Barta bounds for the odd (0,2) level of charges 1 and 1 in a plane at R = 15

An electron in ℝ² has H = −½Δ − 1/r_A − 1/r_B in atomic units, with A and B fixed 15 apart. With ξ = (r_A+r_B)/15 and η = (r_B−r_A)/15, the odd (0,2) state is y f(ξ)g(η), y being the coordinate across the axis, where f has no node and g has 2 nodes. We enclose its energy E without any integral.

Bounds are rounded outwards (lower ones down, upper ones up). Gaps come from the printed bounds.

For E = −(2/225)p², 2r_Ar_B(H−E) acts on fg as the sum of
X = −(ξ²−1)∂² − 3ξ∂ + p²(ξ²−1) − 30ξ and Y = −(1−η²)∂² + 3η∂ + p²(1−η²).
X's lowest eigenvalue α and Y's third β grow with p and cancel at this level, so α + β ≥ 0 at some p proves E ≥ −(2/225)p². Barta's inequality, applied between the nodes, keeps them within the ranges of Xf/f and Yg/g for trial functions with the right numbers of nodes. These ratios have poles unless Xf and Yg vanish at the nodes.

From below, take p = 4.42, t = (ξ−1)/(ξ+1) in [0,1), and f = (ξ+1)^(1.9) e^(−4.42ξ)h(t). Then Xf/f has the term (8.84×3.4 − 30)ξ ≥ 0.056, and the rest is −19.646 − 4.56t − [t(1−t)²h″ + (1.5 − 15.88t − 3.3t²)h′]/h. Put h = exp(∫v dt) with v = 0.28. That makes the rest
−20.066 − 0.192t + 1.0808t² − 0.0784t³,
whose turning and end values are −20.0660 at t = 0, −20.0746 at 0.09 and −19.2556 at 1. Adding the ξ term's 0.056, α ≥ −20.019.
Put g = (η+0.75)(η−0.75)exp(∫v dη) with v = ℓ + (η+0.75)(η−0.75)(−0.81η + 0.31η³), where ℓ ≈ 2.5397η has the least degree that makes Yg vanish at −0.75 and 0.75. Then Yg/g = 19.5364 − 19.5364η² − (1−η²)(2.9953 + 6.0187η² − 4.3470η⁴ + 2.8261η⁶ − 0.6103η⁸ + 0.0961η¹⁰) + 3η(2.9953η − 0.9844η³ + 0.31η⁵) − (−3.5556 − 13.3987η² + 4.48η⁴ − 1.24η⁶), the last bracket coming from differentiating the factor (η+0.75)(η−0.75). That is
20.0966 − 0.1752η² + 2.9326η⁴ − 5.0031η⁶ + 3.4364η⁸ − 0.7064η¹⁰ + 0.0961η¹²,
whose turning and end values are 20.0966 at η = 0, 20.0939 at ±0.18 and 20.6771 at ±1. So β ≥ 20.093, α + β ≥ 0.074, and E ≥ −(2/225)(4.42)² ≥ −0.1737. Here and below, coefficients are shown rounded, but each step and value uses the exact ones.

From above, take p = 4.3925, and f = (ξ+1)^(1.9149) e^(−4.3925ξ)h(t). Then Xf/f has the term (8.785×3.4149 − 30)ξ ≤ −0.0001035, and the rest is −19.6947 − 4.6243t − [t(1−t)²h″ + (1.5 − 15.7402t − 3.3298t²)h′]/h. Put h = exp(∫v dt) with v = 0.2425. That makes the rest
−20.0585 − 0.8661t + 0.9251t² − 0.0588t³,
whose turning and end values are −20.0585 at t = 0, −20.2677 at 0.49 and −20.0583 at 1. Adding the ξ term's −0.0001035, α ≤ −20.058.
Put g = (η+0.7427)(η−0.7427)exp(∫v dη) with v = ℓ + (η+0.7427)(η−0.7427)(−0.7768η + 0.2938η³), where ℓ ≈ 2.4388η has the least degree that makes Yg vanish at −0.7427 and 0.7427. Then Yg/g = 19.2941 − 19.2941η² − (1−η²)(2.8673 + 5.4048η² − 3.9150η⁴ + 2.5663η⁶ − 0.5517η⁸ + 0.0863η¹⁰) + 3η(2.8673η − 0.9389η³ + 0.2938η⁵) − (−3.6258 − 12.8624η² + 4.2824η⁴ − 1.1752η⁶)
= 20.0526 − 0.3672η² + 2.2208η⁴ − 4.4247η⁶ + 3.1180η⁸ − 0.6380η¹⁰ + 0.0863η¹²,
whose turning and end values are 20.0526 at η = 0, 20.0334 at ±0.35, 20.0515 at ±0.64, 20.0043 at ±0.91 and 20.0477 at ±1. So β ≤ 20.053, α + β ≤ −0.005, and E ≤ −(2/225)(4.3925)² ≤ −0.17150.

At p = 4.42, α's floor −20.019 becomes −24.15 without the coefficient 0.28. At p = 4.42, β's floor 20.093 becomes 16.76 with the node ±0.75 at ±0.7, 18.75 with the node ±0.75 at ±0.8, 19.10 without the coefficient −0.81 and 20.073 without the coefficient 0.31. Without (ξ+1)^(1.9), Xf/f would fall like −16.74ξ and give no bound.

Tuning p, the nodes and the polynomials in the two exponents, of the listed degrees in t and η, gives these bounds on E. It starts from a fit to the finite-difference results below. The slack is how far the floors lie under α and β at the true p.
degrees | lower | upper | gap/(−E) | slack under α, β | time
0, 2 | −0.205 | −0.165 | 23% | 4, 0.8 | 30 ms
0, 4 | −0.198 | −0.168 | 17% | 4, 0.08 | 40 ms
1, 6 | −0.17226 | −0.17155 | 0.41% | 0.005, 0.009 | 70 ms
1, 8 | −0.17221 | −0.17165 | 0.33% | 0.005, 0.002 | 70 ms
2, 10 | −0.1721675 | −0.1721578 | 0.0056% | 0.0008, 0.0002 | 80 ms
3, 14 | −0.17216040 | −0.17216015 | 0.00015% | 2×10⁻⁶, 4×10⁻⁶ | 0.1 s

Finite differences, uncertified, give E ≈ −0.172160 and α = −β ≈ −20.09, with g vanishing at η ≈ ±0.744.